Free energy of the five-state Potts antiferromagnet on the trillium lattice

The infinite trillium lattice has sites A, B, C and D in each cell (x,y,z). The bonds are A–B, A–B(0,1,0), A–C, A–C(0,0,−1), A–D(0,1,−1), A–D(1,1,−1), B–C, B–C(−1,0,0), B–D, B–D(0,0,−1), C–D(1,0,0), C–D(1,1,0) and their translates, where a bare letter means cell 0. Each site has one of the colours a, b, c, d, e, and δᵢⱼ is 1 for equal colours and 0 otherwise. The Boltzmann weight has a factor (1/5)^δᵢⱼ for each bond. Z sums these weights on a box of N sites with free boundaries. Bound p = lim (ln Z)/N, which is −βf per site.

Bounds are rounded outwards (lower ones down, upper ones up). Gaps and percentages come from the printed numbers.

Label sublattices by z mod 3, and give the states a, b, c, d, e independent probabilities (3/65, 11/65, 37/65, 11/65, 3/65) on A₀, B₂, C₁ and D₀; (37/65, 11/65, 3/65, 11/65, 3/65) on A₁, B₀, C₂ and D₁; (3/65, 11/65, 3/65, 11/65, 37/65) on A₂, B₁, C₀ and D₂. By Gibbs–Bogoliubov, p is at least any state's entropy plus its mean log weight, here 1.20594 + 0.33586 ln(1/5), so p ≥ 0.6653.

Order the sites by z, then y, then x, then letter, and write the weight as a product of one factor W per site, which depends on that site and on a few earlier ones, its shield. Summing over the last site turns its W into a number R(shield), and so on backwards, so each site multiplies Z by between min R and max R. Moving a positive factor from some sites in one W to their translates in another leaves p unchanged, and can make R more even. Each site is numbered 0, and its shield 1, 2, … is the first k of its list, but always includes those before the semicolon, with which it interacts.
A: D(1,1,−1), D(0,1,−1), C(0,0,−1); C(−1,0,0), A(0,−1,0), D(0,0,−1), C(0,−1,0), D(0,2,−1)
B: A, C(−1,0,0), A(0,−1,0), D(0,0,−1); C(−1,−1,0), C(0,−1,0), A(1,−1,0), D(1,0,−1)
C: B, A; C(0,−1,0), A(1,−1,0), D(1,0,−1), D(1,1,−1), C(−1,0,0), C(1,−1,0)
D: B, C(−1,0,0), C(−1,−1,0); C(0,−1,0), D(−1,0,0), C, D(0,−1,0), D(−1,−1,0)
Shield states are listed up to permuting the colours.

With nothing moved, only the sites that interact with site 0 matter.
A: W = (1/5)^(δ₀₁ + δ₀₂ + δ₀₃), so R(aaa) = 1/125 + 4 = 501/125, R(aab) = R(aba) = R(abb) = 1/25 + 1/5 + 3 = 81/25, R(abc) = 3×1/5 + 2 = 13/5.
B: W = (1/5)^(δ₀₁ + δ₀₂ + δ₀₃ + δ₀₄), so R(aaaa) = 1/625 + 4 = 2501/625, R(aaab) = R(aaba) = R(abaa) = R(abbb) = 1/125 + 1/5 + 3 = 401/125, R(aabb) = R(abab) = R(abba) = 2×1/25 + 3 = 77/25, R(abcd) = 4×1/5 + 1 = 9/5, and otherwise R = 61/25.
C: W = (1/5)^(δ₀₁ + δ₀₂), so R(aa) = 1/25 + 4 = 101/25, R(ab) = 2×1/5 + 3 = 17/5.
D: W = (1/5)^(δ₀₁ + δ₀₂ + δ₀₃), so R(aaa) = 1/125 + 4 = 501/125, R(aab) = R(aba) = R(abb) = 1/25 + 1/5 + 3 = 81/25, R(abc) = 3×1/5 + 2 = 13/5.
Hence 13/5 × 9/5 × 17/5 × 13/5 ≤ e^(4p) ≤ 501/125 × 2501/625 × 101/25 × 501/125, and 0.930 ≤ p ≤ 1.390.

At k = 2, move factors from 1,3 of A to 0,3 of D; 3,4 of B to 0,2 of A; 1,2 of C to 0,1 of B and 1,2 of D to 0,2 of B.
A: W = (1/5)^(δ₀₁ + δ₀₂ + δ₀₃) · (4/5)^δ₁₃ · (4/3)^δ₀₂, so R(aaa) = 0.009 + 4×0.800 = 3.209, R(aab) = R(abb) = 0.053 + 0.200 + 3 = 3.253, R(aba) = 0.032 + 0.213 + 3×0.800 = 2.645, R(abc) = 2×0.200 + 0.267 + 2 = 2.667.
B: W = (1/5)^(δ₀₁ + δ₀₂ + δ₀₃ + δ₀₄) · (3/4)^δ₃₄ · (6/5)^δ₀₁ · (5/4)^δ₀₂, so R(aaaa) = 3.002, R(aaab) = R(aaba) = 0.012 + 0.200 + 3 = 3.212, R(aabb) = 2.325, R(aabc) = 2.460, R(abaa) = 2.445, R(abab) = R(abba) = 3.098, R(abac) = R(abca) = 2.498, R(abbb) = 2.438, R(abbc) = R(abcb) = 2.490, R(abcc) = 1.898, R(abcd) = 0.240 + 0.250 + 2×0.200 + 1 = 1.890.
C: W = (1/5)^(δ₀₁ + δ₀₂) · (5/6)^δ₁₂, so R(aa) = 1/30 + 4×5/6 = 101/30, R(ab) = 2×1/5 + 3 = 17/5.
D: W = (1/5)^(δ₀₁ + δ₀₂ + δ₀₃) · (5/4)^(δ₀₃ − δ₁₂), so R(aaa) = 1/125 + 4×4/5 = 401/125, R(aab) = 4/125 + 1/5 + 3×4/5 = 329/125, R(aba) = R(abb) = 1/20 + 1/5 + 3 = 13/4, R(abc) = 2×1/5 + 1/4 + 2 = 53/20.
Hence, rounding outwards, 2.645 × 1.890 × 101/30 × 329/125 ≤ e^(4p) ≤ 3.254 × 3.212 × 17/5 × 13/4, and 0.947 ≤ p ≤ 1.188.

Next, arbitrary moved factors are optimized for each side separately, the lower one by a local search. The upper bound is then the Markov entropy decomposition, which replaces the entropy per site by that of a site given its shield. Gaps are relative to Δ = p − 0.6438, the gain over uniformly random states, which is 0.406 at the midpoint of the best bounds.
k | shield states | p ≥ | p ≤ | gap/Δ | time
2 | 27 | 0.953 | 1.187 | 58% | 0.1 s
3 | 30 | 0.956 | 1.187 | 57% | 0.1 s
4 | 60 | 0.967 | 1.181 | 53% | 0.1 s
5 | 208 | 0.985 | 1.114 | 32% | 0.2 s
6 | 808 | 1.001 | 1.094 | 23% | 0.6 s
7 | 3,420 | 1.004 | 1.092 | 22% | 2 s
8 | 15,380 | 1.014 | 1.086 | 18% | 20 s

The Bethe approximation, 1.0864, lies 0.099% of Δ above the best upper bound. At k = 5, the upper bound is 1.390 with nothing moved, no better with one-site factors, 1.119 with pairs, 1.115 with triples and 1.114 with four-site factors, as with all factors.

The local distribution that attains the k = 8 upper bound has, uncertified, ⟨δᵢⱼ⟩ = 0.046, against 0.112 in the product state. With the weight (1/5)^(δᵢⱼ) changed to w^(δᵢⱼ), the bounds on p are these.
w | product state ≥ | k = 5 ≥ | k = 5 ≤
1/15 | 0.496 | 0.780 | 1.034
1/8 | 0.559 | 0.881 | 1.068
1/6 | 0.614 | 0.942 | 1.094
1/5 | 0.665 | 0.985 | 1.114
1/4 | 0.777 | 1.044 | 1.146
1/3 | 0.950 | 1.130 | 1.198
1/2 | 1.193 | 1.274 | 1.304